Randomly cut springs in a harmonic breathing pyrochlore lattice: the zero-point energy

Atoms of mass 1 on the infinite breathing pyrochlore lattice (up and down tetrahedra share corners) have one displacement x each. A site has 3 up bonds and 3 down bonds. A bond costs ½K(x_i − x_j)², with K = 1 (up) and 2 (down). Independently, with probability 1/2, each down bond is removed.
Bound the quantum ground-state energy per atom, e, with ħ = 1.

Bounds and ranges, including those in percent, are rounded outwards (lower ends down, upper ends up). Gaps and other percentages come from the printed bounds.

Let ξ = 1 or 0 be the factor on a down bond's stiffness, so that ξ_k = ⟨ξᵏ⟩ = 1/2 for every k ≥ 1. With D the force-constant matrix in mass-weighted coordinates, e = ½ tr √D per atom. This is 1.44720 to 1.44724 if every ξ = 1, and 0.74999 to 0.75001 if every ξ = 0. It is jointly concave in the ξ's and, as a trace norm, jointly convex in their square roots. By Jensen's inequality, the uniform crystal with ξ = 1/2 gives e ≤ 1.189, and that with ξ = 1/4 = ⟨√ξ⟩² gives e ≥ 1.023. Raising one ξ lowers D^(−1/2), and with it the slope of e in any other, so e is also concave in the probability. Two pure domains thus give e ≥ 1/2 × 1.44720 + 1/2 × 0.74999 ≥ 1.098.

At most μ₀ = 1 mode per atom can have ω > 0. The moments μ_k = tr Dᵏ per atom are sums over closed walks on the springs. Staying on one has the weight K(1/m_i + 1/m_j), and stepping to another at the same atom ±K/m. Using one down bond j times brings a factor ξ_j:
μ₁ = 3 + 6ξ₁ = 6
μ₂ = 12 + 36ξ₁ + 24ξ₂ + 24ξ₁² = 48
μ₃ = 48 + 216ξ₁ + 216ξ₂ + 216ξ₁² + 96ξ₃ + 288ξ₁ξ₂ = 438
μ₄ = 192 + 1152ξ₁ + 1584ξ₂ + 1800ξ₁² + 1152ξ₃ + 3456ξ₁ξ₂ + 384ξ₄ + 1536ξ₁ξ₃ + 864ξ₂² + 576ξ₁²ξ₂ − 288ξ₁⁴ = 4296

Now 2e sums ω over the modes, and μ_k sums ω²ᵏ. By Hölder's inequality, e ≤ ½√(μ₀μ₁) ≤ 1.2248 and e ≥ ½√(μ₁³/μ₂) ≥ 1.0606. Polynomials that are nonnegative for ω ≥ 0 and have no odd power beyond ω, summed over the modes, do better:
(ω − 1.5)²(ω − 3)²(ω² + 9ω + 24.75) = ω⁶ − 27ω⁴ + 379.6875ω² − 820.125ω + 501.1875 ≥ 0, so 1640.25e ≤ 501.1875μ₀ + 379.6875μ₁ − 27μ₂ + μ₃, or e ≤ 1.1714.
ω(ω − 2)²(ω − 3)²(31ω³ + 310ω² + 1111ω + 1500) = 31ω⁸ − 842ω⁶ + 8623ω⁴ − 50004ω² + 54000ω ≥ 0, so 108000e ≥ 50004μ₁ − 8623μ₂ + 842μ₃ − 31μ₄, or e ≥ 1.1272.

Such polynomials with n double roots need the moments up to μ_2n, and the best roots are Gauss nodes. The moments are exact, from an expansion in the fluctuations of ξ with the listed number of terms.
n | μ_2n/μ_(2n−1) | terms | e ≥ | e ≤ | gap/upper bound | seconds from n − 1 to n
2 | 9.81 | 88 | 1.134 | 1.171 | 3.2% | 0.004
3 | 10.5 | 593 | 1.1499 | 1.1629 | 1.1% | 0.008
4 | 10.9 | 3641 | 1.1558 | 1.1611 | 0.46% | 0.02
5 | 11.1 | 22338 | 1.15794 | 1.16057 | 0.23% | 0.1
6 | 11.3 | 133545 | 1.15885 | 1.16032 | 0.13% | 1
7 | 11.4 | 797682 | 1.15938 | 1.16022 | 0.072% | 8
In all, 1.15938 ≤ e ≤ 1.16022.

The random mixture lies 5.53% to 5.61% above two pure domains. At other probabilities, with n = 6:
probability | μ₁ | μ₂ | e ≥ | e ≤ | excess over domains
0.1 | 8.4 | 85.44 | 1.39416 | 1.39472 | 1.20% to 1.26%
0.25 | 7.5 | 70.5 | 1.31097 | 1.31169 | 2.98% to 3.05%
0.75 | 4.5 | 28.5 | 0.9814 | 0.9867 | 6.1% to 6.8%
0.9 | 3.6 | 18.24 | 0.8521 | 0.8622 | 3.9% to 5.2%